Bottom of the lowest band, from local energies, in a square lattice with plane group p4

A particle in the infinite continuum has H = −∇² + V, where

V = −2 C₁ + 1.5 C₂ + 0.8 C₃
C₁ = cos x + cos y
C₂ = cos x cos y
C₃ = cos(2x + y) + cos(x − 2y)

Lengths are in units of a/2π and energies of (2πħ/a)²/2m, for a square of side a. Reciprocal vectors G = (h, j) have integer entries, and |G|² = h² + j². Bound the least energy E₀, which is measured from V's mean.

Bounds are rounded outwards (lower ones down, upper ones up). Percentages come from the printed numbers.

Term by term V ≥ −(2×2 + 1.5×1 + 0.8×2) = −7.1, and subdividing the cell proves V ≥ v = −3.2. To improve on E₀ ≥ −3.2, write H = (∇ + ∇S)†·(∇ + ∇S) + ε, with S real and periodic. Here ε = V + ∇²S − |∇S|² is the local energy of exp(−S). The first term is nonnegative and annihilates exp(−S), so min ε ≤ E₀ ≤ max ε (Barta).

Build S from C₁, C₂ and C₃. Each symmetrized wave C below has −∇²C = tC, so its coefficient in ∇Cᵢ·∇Cⱼ is that in CᵢCⱼ times (tᵢ + tⱼ − t)/2.

wave | t | size at most
C₁ | 1 | 2
C₂ | 2 | 1
C₃ | 5 | 2
C₄ = cos 2x + cos 2y | 4 | 2
C₅ = cos(2x − y) + cos(x + 2y) | 5 | 2
C₆ = cos 2x cos 2y | 8 | 1
C₇ = cos 3x + cos 3y | 9 | 2
C₈ = cos(3x + y) + cos(x − 3y) | 10 | 2
C₉ = cos(3x − y) + cos(x + 3y) | 10 | 2
C₁₀ = cos(3x + 2y) + cos(2x − 3y) | 13 | 2
C₁₁ = cos(4x + 2y) + cos(2x − 4y) | 20 | 2

C₁² = 1 + 2 C₂ + (1/2) C₄, so |∇C₁|² = 1 − (1/2) C₄
C₁C₂ = (1/2) C₁ + (1/4) C₃ + (1/4) C₅, so ∇C₁·∇C₂ = (1/2) C₁ − (1/4) C₃ − (1/4) C₅
C₁C₃ = C₂ + (1/2) C₄ + C₆ + (1/2) C₈, so ∇C₁·∇C₃ = 2 C₂ + (1/2) C₄ − C₆ − C₈
C₂² = 1/4 + (1/4) C₄ + (1/4) C₆, so |∇C₂|² = 1/2 − (1/2) C₆
C₂C₃ = (1/4) C₁ + (1/4) C₅ + (1/4) C₇ + (1/4) C₁₀, so ∇C₂·∇C₃ = (3/4) C₁ + (1/4) C₅ − (1/4) C₇ − (3/4) C₁₀
C₃² = 1 + C₉ + (1/2) C₁₁, so |∇C₃|² = 5 − (5/2) C₁₁

For S = s₁C₁ + s₂C₂ + s₃C₃, ε has mean −s₁² − 0.5 s₂² − 5 s₃², and its terms include C₁ times −2 − s₁ − s₁s₂ − 1.5 s₂s₃, C₂ times 1.5 − 2 s₂ − 4 s₁s₃ and C₃ times 0.8 − 5 s₃ + 0.5 s₁s₂.

The coefficients −2, 0.75 and 0.16 would make ∇²S cancel V. Tuned for a term-by-term estimate, S = −0.88 C₁ + 0.78 C₂ + 0.017 C₃ gives
ε = −1.080045 − 0.45349 C₁ − 0.00016 C₂ + 0.3718 C₃ + 0.40216 C₄ − 0.34983 C₅ + 0.27428 C₆ + 0.00663 C₇ − 0.02992 C₈ + 0.01989 C₁₀ + 0.0007225 C₁₁.
The waves add up to at most 3.544 in size, so E₀ ≥ −4.63, which is no better than v.

Tuned for the true minimum, S = −0.65 C₁ + 0.34 C₂ + 0.13 C₃ gives
ε = −0.5648 − 1.1953 C₁ + 1.158 C₂ + 0.0395 C₃ + 0.29575 C₄ − 0.1326 C₅ − 0.1112 C₆ + 0.0221 C₇ − 0.169 C₈ + 0.0663 C₁₀ + 0.04225 C₁₁.
Subdivision proves −1.66 ≤ ε ≤ 3.3 everywhere.

Since min ε is concave in S, it can be maximized numerically, and then proved by subdivision. The listed waves join S in order of their terms' sizes in the last ε above. The shortfall is measured from the upper end of −1.467367 ≤ E₀ ≤ −1.467366, which Ritz's method and a Schur complement give in 448 fully symmetric functions (the ground state is positive, so it has that symmetry).

waves in S | rounded coefficients of C₁, C₂, C₃ | E₀ ≥ | relative shortfall | time
C₁, C₂ and C₃ | −0.65, 0.34, 0.13 | −1.66 | 13% | 20 ms
+ C₄, C₈ | −0.75, 0.34, 0.13 | −1.61 | 9.7% | 49 ms
+ C₅, C₆, C₁₀ | −0.85, 0.49, 0.13 | −1.543 | 5.2% | 69 ms
+ C₇, C₉, C₁₁ | −0.85, 0.45, 0.13 | −1.511 | 3.0% | 0.2 s
+ 11 more from the previous row's ε | −0.94, 0.50, 0.13 | −1.4763 | 0.61% | 0.6 s
+ 22 more from the previous row's ε | −1.0, 0.64, 0.10 | −1.46835 | 0.067% | 4.5 s

The dual of the first row minimizes the energy over densities subject only to the uncertainty relation ⟨−∇²⟩ ≥ (1/4) ⟨C₁⟩²/⟨1 − (1/2) C₄⟩ and those for other mixtures of C₁, C₂ and C₃. These means are uncertified:

mean of | relaxed density | ground state
C₁ | 0.93 | 0.97
C₂ | 0.11 | 0.14
C₃ | −0.44 | −0.23
−∇² | 0.40 | 0.44

Second-order perturbation theory gives −2²×1/1 − 1.5²×(1/4)/2 − 0.8²×1/5 ≈ −4.409, which is provably too low, by about 200% of |E₀|.